Stability against breakup of charges (+4, +3, −3, −3) of masses (2, 1, 1, 1)

Four point charges move in continuous three-dimensional space, with H = Σ pᵢ²/2mᵢ + Σᵢ<ⱼ qᵢqⱼ/rᵢⱼ and ħ = 1. Particles 1 to 4 have charges +4, +3, −3, −3 and masses 2, 1, 1, 1. E is the bottom of the spectrum, at zero total momentum, with identical particles symmetric in space. Labels such as 13 name groups of particles. Is there a bound state, and by how much?

All bounds are rounded outwards (lower ones down, upper ones up), with T and the required −V rounded up. Percentages come from the printed numbers and, except the first trial function's, are rounded down.

By the HVZ theorem the continuum starts at the lowest breakup into two fragments. A trial energy proves binding only against lower bounds on those. A fragment with no attraction counts as 0, and a pair with attraction −g/r and ν = 1/mᵢ + 1/mⱼ has −g²/(2ν). Triples are bounded below by a verified local energy (Barta) or by their pairs. Upper bounds come from Gaussians or from their own breakups. Rounded outwards:
13, 14: g = 12, ν = 1.5, energy −48
23, 24: g = 9, ν = 2, energy −20.25
123, 124: [−48.077, −48.000], not shown to be below its pair 13
134: [−58.908, −58.753], at least 22% below its pair 13
234: [−21.345, −21.222], at least 4.8% below its pair 23

The breakups, up to symmetry, are:
fragments | their charges | energy
13 + 24 | +1, 0 | −68.25
134 + 2 | −2, +3 | [−58.908, −58.753]
123 + 4 | +4, −3 | [−48.077, −48.000]
234 + 1 | −3, +4 | [−21.345, −21.222]
12 + 34 | +7, −6 | 0
The lowest is 13 + 24.

A first trial function is exp(−Σ aᵢⱼrᵢⱼ²), with a₁₃ = a₁₄ = 9.6, a₂₃ = a₂₄ = 1.6 and the rest zero. Its kinetic energy is (3/2)Σaν ≈ (3/2)(2 × 9.6 × 1.5 + 2 × 1.6 × 2) ≈ 52.8. Each ⟨1/r⟩ is √(8/(πΩ)), where Ω is the pair's resistance in a network of conductances aᵢⱼ: Ω₁₂ = 0.3646, Ω₁₃ = Ω₁₄ = 0.09673, Ω₂₃ = Ω₂₄ = 0.3571, Ω₃₄ = 0.1786. The potential energy is 12 × 2.643 − 24 × 5.131 − 18 × 2.670 + 9 × 3.776 ≈ −105.5. The total, about −52.7, is 23% short of −68.250.

Sums of such Gaussians, symmetrized and with every aᵢⱼ locally optimized as a random search adds terms, under a growing cap on their widths, give in ball arithmetic the upper bounds U. Margins are relative, and rounded down.
Gaussians | U | margin below −68.250 | seconds
1 | −59.8 | −12.4% | 0.02
3 | −67.8 | −0.660% | 0.07
8 | −70.8 | 3.73% | 0.2
20 | −71.878 | 5.31% | 0.9
60 | −72.069 | 5.59% | 2.7
200 | −72.085 | 5.61% | 13

U first passes −68.250 with eight Gaussians. The system is bound, by at least 3.83. A separate splitting of H into triples gives E ≥ −79.35, so the binding energy is at most 11.1.

In the last trial state (⟨1/r⟩ is rounded so as to raise the energy, and ⟨r⟩ is uncertified):
pairs | qᵢqⱼ | ⟨1/r⟩ | ⟨r⟩ | ⟨r⟩ of the pair alone
12 | +12 | 2.6087 | 0.489 | –
13, 14 | −12 | 5.9798 | 0.283 | 0.188
23, 24 | −9 | 3.3913 | 0.436 | 0.333
34 | +9 | 3.2319 | 0.414 | –
Its potential energy is thus V ≤ −144.16, and its kinetic energy is found to be T ≤ 36.665/m₁ + 8.9194/m₂ + 22.418/m₃ + 22.418/m₄. For other masses the same state, best dilated, gives E ≤ −V²/(4T). That proves binding if it's below each breakup whose fragments don't have opposite charges, since a 1/r tail binds any that do. For example:
change | T | E ≤ | those breakups ≥ | verdict
m₁ × 0.8 | 76.672 | −67.76 | −64.56 (13 + 24) | bound
m₁ × 1.25 | 68.422 | −75.93 | −71.68 (13 + 24) | bound
m₂ × 0.8 | 74.318 | −69.90 | −66.00 (13 + 24) | bound
m₂ × 1.25 | 70.305 | −73.89 | −70.50 (13 + 24) | bound
m₃ × 0.8 | 77.693 | −66.87 | −66.00 (14 + 23) | bound
m₃ × 1.25 | 67.605 | −76.85 | −75.64 (13 + 24) | bound
m₃ and m₄ × 0.8 | 83.297 | −62.37 | −59.15 (13 + 24) | bound
m₃ and m₄ × 1.25 | 63.121 | −82.31 | −77.89 (13 + 24) | bound
At the original masses it's enough that −V ≥ 140.29 > √(4 × 72.088 × 68.250). The repulsions add up to at most 60.40 and can only raise thresholds, so they could all be 6.4% stronger.

Suppose that only one level of the trial state's symmetry lay below ρ = −68.250, which isn't proved. With the state's variance of 96.8 and ρ − U ≥ 3.83, Temple's inequality would give E ≥ −72.08572 − 96.8/3.83 ≥ −97.4, no better than −79.35. A further calculation, which weights the residual by the inverse kinetic energy (Lehmann and Goerisch), would give −72.1121. Without the hypothesis, this shows only that some level lies between that value and ρ.